Choosing moments to bound the energy of an eight-site piece of the triangular lattice in the Hubbard model

The sites, with one orbital each, lie on a triangular grid:

 1       2   3
   4   5   6   7
 8

The 10 nearest-neighbour bonds are 2–3, 4–5–6–7, 1–4, 2–5, 2–6, 3–6, 3–7 and 4–8. The Hamiltonian is H = −t Σ hᵢⱼ + U Σ nᵢ↑nᵢ↓, where hᵢⱼ = Σσ (c†ᵢσ cⱼσ + h.c.) hops along a bond. Here t = 1 and U = 6, so energies are in units of t.

E₀ is the lowest energy of this finite lattice model with eight electrons. Which of 10 families of constraints raise a lower bound on it most?

Bounds are rounded outwards (lower ones down, upper ones up), and in the table of candidates, shares between 1.5% and 2% are rounded down. Unless stated otherwise, gaps and percentages come from the printed numbers.

The one-electron levels are −2.995, −1.654, −0.519, 0, 0.419, 1.192, 1.557 and 2, so eight free electrons close a shell below a gap of 0.419, at a total of −10.34. With the interaction, the best determinant found, with Sᶻ = 1, gives E₀ ≤ −2.599, and a Lanczos vector of spin 0 over 4900 determinants gives E₀ ≤ −3.264. Their difference, 0.665, serves as the correlation energy.

A ground state makes the matrix ⟨A†B⟩ positive semidefinite for A, B in any list of operators, and has ⟨A†(Σnᵢ − 8)⟩ = 0, so the least ⟨H⟩ under these conditions is a lower bound. The first list has 1, cᵢσ, nᵢ, nᵢ↑nᵢ↓, cᵢ↑cᵢ↓, the spins Sᵢ and their adjoints. Averaging over spin rotations and the symmetry (1↔8) leaves 167 unknown moments, and the bound is −9.761. No state has the optimal moments found. They make site 4 empty, single and double with probabilities p₀ = 0.000, p₁ = 1.000 and p₂ = 0.000, for which Cauchy–Schwarz limits √(⟨h₁₄⟩² + ⟨h₄₅⟩² + ⟨h₄₈⟩²) to √(8p₁)(√p₀ + √p₂) = 0.00, yet they have √(1.295² + 0.781² + 1.295²) = 1.99.

At site 2 the equations of motion are
  [c₂↑, H] = −c₃↑ − c₅↑ − c₆↑ + 6n₂↓c₂↑,
  [n₂↓c₂↑, H] = 6n₂↓c₂↑ − (n₂↓c₃↑ − S⁻₂c₃↓ + c†₃↓c₂↑c₂↓) − (n₂↓c₅↑ − S⁻₂c₅↓ + c†₅↓c₂↑c₂↓) − (n₂↓c₆↑ − S⁻₂c₆↓ + c†₆↓c₂↑c₂↓).
They suggest some of these 10 candidates, each taken together with adjoints, spin-rotated images and i ↔ j:
- Hubbard operators: nᵢ↓cᵢ↑ on the 8 sites
- bond hops: c†ᵢσ cⱼσ′ on the 10 bonds
- spin-dressed electrons: Sᶻᵢcⱼ↑ + S⁻ᵢcⱼ↓ on the 10 bonds
- charge-dressed electrons: nᵢcⱼ↑ on the 10 bonds
- pair-dressed holes: c†ⱼ↓cᵢ↑cᵢ↓ on the 10 bonds
- spin-3/2 operators: S⁺ᵢcⱼ↓ on the 10 bonds
- spin-dressed Hubbard operators: Sᶻᵢ(nⱼ↓ − ½)cⱼ↑ + S⁻ᵢ(nⱼ↑ − ½)cⱼ↓ on the 10 bonds
- distant spin dressings: Sᶻᵢcₖ↑ + S⁻ᵢcₖ↓ on the 8 pairs i, k two bonds apart
- two-site density matrices: ρ ⪰ 0 on the 10 bonds
- three-site density matrices: ρ ⪰ 0 on the 13 connected triples

Each round tries every candidate left. The table gives the share of the remaining gap that it closes, and the best is kept. A row ends when its family is kept. We stop after six rounds. Figures for sets whose bounds aren't printed use unrounded values.

candidate | round 1 | round 2 | round 3 | round 4 | round 5 | round 6
Hubbard operators | 78% | 11% | 18% | 34%
bond hops | 81%
spin-dressed electrons | 0% | 21% | 31%
charge-dressed electrons | 63% | 3% | 0% | 6% | 8% | 4%
pair-dressed holes | 47% | 3% | 0% | 12% | 16% | 7%
spin-3/2 operators | 0% | 4% | 1% | <0.1% | 0% | 0%
spin-dressed Hubbard operators | 0% | 0.2% | 9% | 23% | 37%
distant spin dressings | 0% | 1.6% | 0.1% | 4% | 15% | 21%
two-site density matrices | 42% | 7% | 0% | 0% | 0% | 0%
three-site density matrices | 79% | 46%

round | added | moments | largest block | seconds for the kept set | E₀ ≥ | gap/correlation energy
1 | bond hops | 431 | 32 | 0.2 | −4.530 | 190%
2 | three-site density matrices | 1136 | 32 | 1.4 | −3.950 | 103%
3 | spin-dressed electrons | 1252 | 32 | 1.6 | −3.737 | 71%
4 | Hubbard operators | 1310 | 32 | 2.2 | −3.575 | 47%
5 | spin-dressed Hubbard operators | 1618 | 50 | 3.2 | −3.461 | 30%
6 | distant spin dressings | 2041 | 63 | 4.6 | −3.420 | 23%

The spin-dressed electrons work together with the bond hops: they raise the bound by under 0.001 in round 1, but by 0.270 in round 2. Once the bond hops are in, the gain from three-site density matrices falls from 5.132 to 0.580. Leaving one family out of the final set multiplies its gap by 1.00 (bond hops), 1.35 (three-site density matrices), 2.1 (spin-dressed electrons), 2.1 (Hubbard operators), 1.70 (spin-dressed Hubbard operators) and 1.26 (distant spin dressings).

Here are some uncertified moments of the optima found, beside the symmetry-averaged trial state's. Some spin correlations are left out.

moment | round 1 | round 2 | round 6 | trial state
⟨n₁⟩ | 1.015 | 1.005 | 1.000 | 1.000
⟨n₂⟩ | 0.996 | 0.997 | 0.992 | 1.002
⟨n₃⟩ | 0.993 | 0.997 | 1.003 | 0.988
⟨n₄⟩ | 1.021 | 1.013 | 1.002 | 1.000
⟨n₅⟩ | 0.992 | 0.995 | 0.995 | 0.991
⟨n₁↑n₁↓⟩ | 0.045 | 0.035 | 0.032 | 0.032
⟨n₂↑n₂↓⟩ | 0.057 | 0.066 | 0.060 | 0.059
⟨n₃↑n₃↓⟩ | 0.055 | 0.068 | 0.062 | 0.062
⟨n₄↑n₄↓⟩ | 0.075 | 0.091 | 0.079 | 0.076
⟨n₅↑n₅↓⟩ | 0.067 | 0.070 | 0.072 | 0.074
⟨h₁₄⟩ | 0.844 | 0.773 | 0.759 | 0.794
⟨h₂₃⟩ | 0.775 | 0.829 | 0.710 | 0.560
⟨h₂₅⟩ | 0.712 | 0.726 | 0.653 | 0.727
⟨h₂₆⟩ | 0.503 | 0.384 | 0.355 | 0.199
⟨h₃₆⟩ | 0.465 | 0.365 | 0.247 | 0.199
⟨S₁·S₄⟩ | – | −0.400 | −0.364 | −0.399
⟨S₂·S₃⟩ | – | −0.372 | −0.358 | −0.144
⟨S₂·S₅⟩ | – | −0.298 | −0.277 | −0.322
⟨S₂·S₆⟩ | – | −0.027 | −0.053 | 0.124

The mean occupations per one-electron orbital, each rounded on its own, are:

level | round 1 | round 2 | round 6 | trial state
−2.995 | 1.678 | 1.833 | 1.753 | 1.716
−1.654 | 1.744 | 1.688 | 1.633 | 1.621
−0.519 | 1.559 | 1.351 | 1.307 | 1.407
0.000 | 1.187 | 1.004 | 1.000 | 1.000
0.419 | 1.164 | 0.982 | 0.966 | 0.831
1.192 | 0.368 | 0.535 | 0.610 | 0.624
1.557 | 0.172 | 0.379 | 0.410 | 0.486
2.000 | 0.127 | 0.229 | 0.321 | 0.316

With the multipliers checked in interval arithmetic, the families kept give −3.420 ≤ E₀ ≤ −3.264. For other values of U, here is the bracket with the first list and Hubbard operators, and the share of it that one more family closes.

U | −8 | −2 | 1 | 2 | 4 | 8 | 16
E₀ ≤ | −35.075 | −15.299 | −8.282 | −6.701 | −4.516 | −2.572 | −1.373
E₀ ≥ | −35.982 | −15.616 | −8.575 | −7.405 | −5.801 | −3.955 | −2.315
bond hops | 15% | 17% | 35% | 23% | 23% | 23% | 21%
spin-dressed electrons | 17% | 32% | 72% | 60% | 61% | 68% | 75%
charge-dressed electrons | 48% | 38% | 27% | 18% | 18% | 18% | 16%
pair-dressed holes | 27% | 26% | 17% | 11% | 9% | 7% | 5%
spin-3/2 operators | 0% | 0% | 0% | 0% | 0% | 0% | 0%
spin-dressed Hubbard operators | 16% | 16% | 14% | 15% | 21% | 38% | 68%
distant spin dressings | 3% | 29% | 47% | 29% | 20% | 15% | 8%
two-site density matrices | 6% | 2% | 4% | 0.5% | 3% | 8% | 12%
three-site density matrices | 49% | 40% | 59% | 48% | 46% | 50% | 56%